The best shape of cluster for the Hubbard model on a chain with triangles and five sites per cell at n = 4/5

Spin-½ electrons move on an infinite one-dimensional lattice with sites A, B, C, D and E in each cell. Each cell's bonds, with the far end's cell offset in brackets, are of three types:
  α: A–B, B–C, B–E
  β: A–C, A–E, C–E
  γ: B–D, D–B(1)
Coordination numbers are 3 for A, C and E, 5 for B, and 2 for D.

  H = −Σ_bonds t T_ij + Σ_sites U d_i,

with T_ij = Σ_σ (c†_iσ c_jσ + h.c.), n_i = n_i↑ + n_i↓ and d_i = n_i↑ n_i↓. Here t = 1 and U = 8. There are n = 4/5 electrons per site, or 4 per cell, and e is the ground-state energy per site.

Which of these clusters of seven sites gives the highest lower bound on e? Sites are named by position, so B1 is site B of cell 1.
  (a) A0 B0 C0 D0 B1 D1 B2
  (b) D0 A1 B1 C1 D1 B2 D2
  (c) B0 D0 A1 B1 C1 D1 B2
  (d) A0 B0 C0 D0 B1 D1 E1
  (e) A0 B0 D0 B1 C1 D1 E1
  (f) A0 B0 C0 D0 A1 B1 C1
  (g) A0 B0 C0 D0 E0 B1 D1
  (h) A0 B0 C0 D0 E0 A1 B1
  (i) B0 D0 A1 B1 C1 D1 E1

Bounds are rounded outwards (lower ones down, upper ones up). Gaps come from the printed numbers.

Averaging a ground state over the lattice's symmetries keeps its energy and gives equivalent terms equal means. The equivalent sites are A ~ C ~ E. So if a cluster operator h has the same total coefficient, for each type of term, as one cell of H − μ Σ n_i, then 5e − 4μ = ⟨h⟩, which is at least the lowest level λ of h over all sectors of particle number and Sᶻ. Each bound has its own best μ, and a cluster's means refer to a mixture of the lowest states of h with the right density. A cell has three α bonds, three β bonds and two γ bonds, so with the sites numbered as listed, equal weights are:
cluster | bonds | shape | weight of a bond (α, β, γ) | of a site (A, B, D)
(a) | α 12 23, β 13, γ 24 45 56 67 | triangle, four dangling sites | 3/2, 3, 1/2 | 3/2, 1/3, 1/2
(b) | α 23 34, β 24, γ 13 35 56 67 | triangle, four dangling sites | 3/2, 3, 1/2 | 3/2, 1/2, 1/3
(c) | α 34 45, β 35, γ 12 24 46 67 | triangle, four dangling sites | 3/2, 3, 1/2 | 3/2, 1/3, 1/2
(d) | α 12 23 57, β 13, γ 24 45 56 | triangle, four dangling sites | 1, 3, 2/3 | 1, 1/2, 1/2
(e) | α 12 45 47, β 57, γ 23 34 46 | triangle, four dangling sites | 1, 3, 2/3 | 1, 1/2, 1/2
(f) | α 12 23 56 67, β 13 57, γ 24 46 | two triangles | 3/4, 3/2, 1 | 3/4, 1/2, 1
(g) | α 12 23 25, β 13 15 35, γ 24 46 67 | four triangles, three dangling sites | 1, 1, 2/3 | 1, 1/2, 1/2
(h) | α 12 23 25 67, β 13 15 35, γ 24 47 | four triangles, three dangling sites | 3/4, 1, 1 | 3/4, 1/2, 1
(i) | α 34 45 47, β 35 37 57, γ 12 24 46 | four triangles, three dangling sites | 1, 1, 2/3 | 1, 1/2, 1/2

Upper bounds come from trial states. Uncorrelated sites, filled at random so as to minimize just the on-site terms, have energy 0. A Hartree–Fock state in a doubled cell (local spins up to 0.47, a net spin of 0.09 per site, densities that differ by up to 0.48 on equivalent sites) gives e ≤ −0.5997. Matrix-product states of bond dimension 16, 40 and 100 give e ≤ −0.7603, −0.7729 and −0.7745. A gap is the distance from a lower bound to −0.7745, relative to the energy 0.7745 gained over the uncorrelated sites.

Each bound is at its best μ. N lists the particle numbers in one optimal mixture, with uncertified probabilities.
cluster | equal weights | optimized weights | gap | N | seconds
(a) | −1.3655 | −1.2565 | 62% | 5 (0.53), 6 (0.47) | 1
(b) | −1.3130 | −1.2236 | 58% | 5 (0.422), 6 (0.577), others (0.001) | 3
(c) | −1.3622 | −1.2178 | 57% | 5 (0.60), 6 (0.40) | 1
(d) | −1.3521 | −1.2479 | 61% | 5 (0.43), 6 (0.57) | 1
(e) | −1.3550 | −1.2236 | 58% | 5 (0.46), 6 (0.54) | 2
(f) | −1.2315 | −1.2315 | 59% | 5 (0.48), 6 (0.52) | 0.5
(g) | −0.8906 | −0.8422 | 8.7% | 5 (0.36), 6 (0.64) | 1
(h) | −0.9931 | −0.8534 | 10% | 5 (0.46), 6 (0.53), 7 (0.01) | 2
(i) | −0.8862 | −0.8064 | 4.1% | 5 (0.51), 6 (0.30), 7 (0.19) | 1

Cluster (i) is best either way. Reweighting helps (c) most, by 0.1444.

The weights of (a), at μ = 1.71, round to
  h = −3(T_12 + T_23)/2 − 3 T_13 − 1.38 T_24 − 0.36 T_45 − 0.2 T_56 − 0.06 T_67 + 24(d_1 + d_3)/2 + 7.49 d_2 + 0.4 d_5 + 0.11 d_7 + 6.94 d_4 + 1.06 d_6 − 5.13(n_1 + n_3)/2 − 1.83 n_2 + 0.12 n_5 − 1.5 n_4 − 0.21 n_6.
With 0, 1, 2, … electrons the lowest levels are about 0.00, −6.59, −11.02, −12.72, −13.07, −13.123, −13.121, −12.99, −12.67, −11.99, −11.03, −5.71, 1.38, 10.46, 22.90. The proved minimum gives e ≥ [−13.1234 + 1.71 × 4]/5 ≥ −1.2567. A separate certificate, not shown, has less rounded coefficients, and its own minimum over all particle numbers gives −1.2565.

The weights of (g), at μ = 1.95, round to
  h = −3(T_12 + T_23 + T_25)/3 − 3(T_13 + T_15 + T_35)/3 − 1.21 T_24 − 0.54 T_46 − 0.25 T_67 + 24(d_1 + d_3 + d_5)/3 + 6.5 d_2 + 1.5 d_6 + 7.36 d_4 + 0.64 d_7 − 5.85(n_1 + n_3 + n_5)/3 − 1.61 n_2 − 0.34 n_6 − 1.72 n_4 − 0.23 n_7.
The levels are about 0.00, −4.98, −9.01, −11.05, −11.77, −12.009, −12.012, −11.998, −11.49, −10.16, −6.23, −0.61, 6.40, 13.45, 20.50. The proved minimum gives e ≥ [−12.0120 + 1.95 × 4]/5 = −0.8424. A separate certificate with less rounded coefficients gives −0.8422.

For (i), at μ = 1.97, h is the sum over rows of the coefficient times the average of the operators.
operators | equal share | mean at equal shares (uncertified) | optimized coefficient, rounded
T_ij on γ bonds, total −2:
  T_12 | 1/3 | 1.10 | −0.25
  T_24 | 1/3 | 0.62 | −0.96
  T_46 | 1/3 | 0.58 | −0.79
d_i on B, total 8:
  d_1 | 1/2 | 0.03 | 0.31
  d_4 | 1/2 | 0.04 | 7.69
d_i on D, total 8:
  d_2 | 1/2 | 0.05 | 5.09
  d_6 | 1/2 | 0.004 | 2.91
n_i on B, total −1.97:
  n_1 | 1/2 | 0.95 | −0.09
  n_4 | 1/2 | 0.58 | −1.88
n_i on D, total −1.97:
  n_2 | 1/2 | 0.92 | −1.26
  n_6 | 1/2 | 0.91 | −0.71
The terms that leave no choice add −3(T_34 + T_45 + T_47)/3 − 3(T_35 + T_37 + T_57)/3 + 24(d_3 + d_5 + d_7)/3 − 5.91(n_3 + n_5 + n_7)/3.
The levels are about 0.00, −5.05, −9.09, −10.69, −11.75, −11.914, −11.911, −11.908, −11.58, −9.34, −5.60, −0.93, 6.10, 13.13, 20.30. The proved minimum gives e ≥ [−11.9141 + 1.97 × 4]/5 ≥ −0.8069. A separate certificate with less rounded coefficients gives −0.8064. Equal weights let ⟨T_12⟩ exceed ⟨T_46⟩ by 0.52, and the optimum brings both to about 0.84.

The gap 0.0319 of (i) splits among the terms of H by the difference of their uncertified means:
term | coefficient per site | mean in the bound | in the best trial state | part of the gap
T_ij on α bonds | −0.6 | 0.4680 | 0.4862 | −0.011
T_ij on β bonds | −0.6 | 0.7409 | 0.7312 | 0.006
T_ij on γ bonds | −0.4 | 0.8352 | 0.7149 | 0.048
d_i on A, C and E | 4.8 | 0.0256 | 0.0255 | −0.0005
d_i on B | 1.6 | 0.0492 | 0.0451 | −0.007
d_i on D | 1.6 | 0.0321 | 0.0296 | −0.004

Two shapes can share H, each adding its own λ. Pairing (i) with (a), (b), (c), (d), (e), (f), (g) or (h) gains nothing at this precision.

Result: −0.8064 ≤ e ≤ −0.7745, a gap of 4.1%. The lower bound comes from the separate certificate for cluster (i). The best mean-field energy found, −0.5997, is too high by 0.1748 to 0.2067.

With U set to zero, the optimized bounds become (a) −1.9959, (b) −1.9367, (c) −1.9333, (d) −1.9799, (e) −1.9367, (f) −1.9815, (g) −1.5656, (h) −1.5656 and (i) −1.5424, so the lead is unchanged.